Two bosons on a ring with a barrier

Two bosons (ħ = m = 1) move in the continuum on a ring of circumference 16, with −8 ≤ x ≤ 8, in the potential v(x) = χ[−0.5, 0.5], where χ is 1 on its interval and 0 elsewhere. They have the softened dipolar repulsion w(r) = 0.5/(r² + 1)^(3/2) along the chord r = (16/π)|sin(πΔx/16)|. E is the lowest level without flux. What does a flux Φ of half a quantum do?

Bounds, including those on w and one-particle levels, are rounded outwards (lower ones down, upper ones up). Tabulated gaps come from the printed numbers.

The lowest one-particle levels are:
Φ | orbital | free wavenumber | energy to first order in v | certified at least
0 | 1 | 0 | 0 + 0.0625 | 0.0164
0 | 2, 3 | ±(1/8)π | 0.0771 + 0.0625 ± 0.0609 | 0.0784, 0.1482
0 | 4, 5 | ±(1/4)π | 0.3084 + 0.0625 ± 0.0563 | 0.3137, 0.4129
½ | 1, 2 | ±(1/16)π | 0.0193 + 0.0625 ± 0.0621 | 0.0196, 0.0658
Dropping w gives E ≥ 2 × 0.0164 = 0.0328, and w ≥ w(16/π) ≥ 0.003 raises that to 0.0358.

A preliminary trial state gives E ≤ 0.09. Bazley's inequality w ≥ P[P(w + c)⁻¹P]⁻¹P − c holds for any projection P and shift c > 0. If P keeps the orbital products with energy under the cutoff 0.09 + c, all others stay at or above 0.09, and a finite matrix gives the bound. For the orbitals (1,1) alone, ⟨w⟩ ≈ 0.085 would become 1/12.50 − 0.05 ≈ 0.030 at c = 0.05. The cutoff 0.14 keeps (1,1) and (1,2), where 1/(w + 0.05) ≈ [[12.504, 0], [0, 10.252]]. From unrounded entries and orbital energies, H becomes [[0.0629, 0], [0, 0.1424]], which gives 0.062. The best trial state's main configurations in the first eight orbitals have these uncertified weights.
orbitals | energy | in that matrix's lowest state | in the best trial state
(1,1) | 2 × 0.0164 = 0.0328 | 1.0000 | 0.8470
(2,2) | 2 × 0.0784 = 0.1568 | left out | 0.0974
(1,3) | 0.0164 + 0.1482 = 0.1646 | left out | 0.0412
(3,3) | 2 × 0.1482 = 0.2964 | left out | 0.0100
(2,4) | 0.0784 + 0.3137 = 0.3921 | left out | 0.0019
(4,4) | 2 × 0.3137 = 0.6274 | left out | 0.0011
(3,5) | 0.1482 + 0.4129 = 0.5611 | left out | 0.0006
all others | – | under 0.0005 | 0.0008

Rayleigh–Ritz gives upper bounds, and gaps are relative to w's effect, 0.0474.
c | cutoff | states | lower | upper | gap | time
0.05 | 0.14 | 2 | 0.062 | 0.119 | 120% | 20 ms
0.3 | 0.39 | 7 | 0.0773 | 0.0830 | 12% | 20 ms
1 | 1.09 | 22 | 0.07980 | 0.08069 | 1.9% | 20 ms
3 | 3.09 | 65 | 0.080169 | 0.080260 | 0.19% | 30 ms
10 | 10.09 | 212 | 0.0801986 | 0.0802035 | 0.010% | 60 ms
So 0.0801986 ≤ E ≤ 0.0802035. Even without w, the enclosures of the orbital energies would leave a gap of 1.9×10⁻⁶. The trial state has ⟨w⟩ ≈ 0.0246 and largest natural occupations 1.768, 0.199, 0.030, 0.002.

The same method encloses the other state.
state | bound without w | main orbitals and weight | lower | upper | minus E
lowest level at Φ = ½ | 0.0392 | (1,1), 80% | 0.0896803 | 0.0896835 | [0.0094768, 0.0094849]
The flux raises the ground state by between 0.0094768 and 0.0094849.

Other repulsions give:
w | ground state at Φ = 0 | at Φ = ½ | shift
0.05/(r² + 1)^(3/2) | [0.04088, 0.04090] | [0.04789, 0.04790] | [0.00699, 0.00702]
0.125/(r² + 1)^(3/2) | [0.05102, 0.05103] | [0.05886, 0.05887] | [0.00783, 0.00785]
0.25/(r² + 1)^(3/2) | [0.06389, 0.06391] | [0.07269, 0.07270] | [0.00878, 0.00881]
0.75/(r² + 1)^(3/2) | [0.09020, 0.09021] | [0.09974, 0.09975] | [0.00953, 0.00955]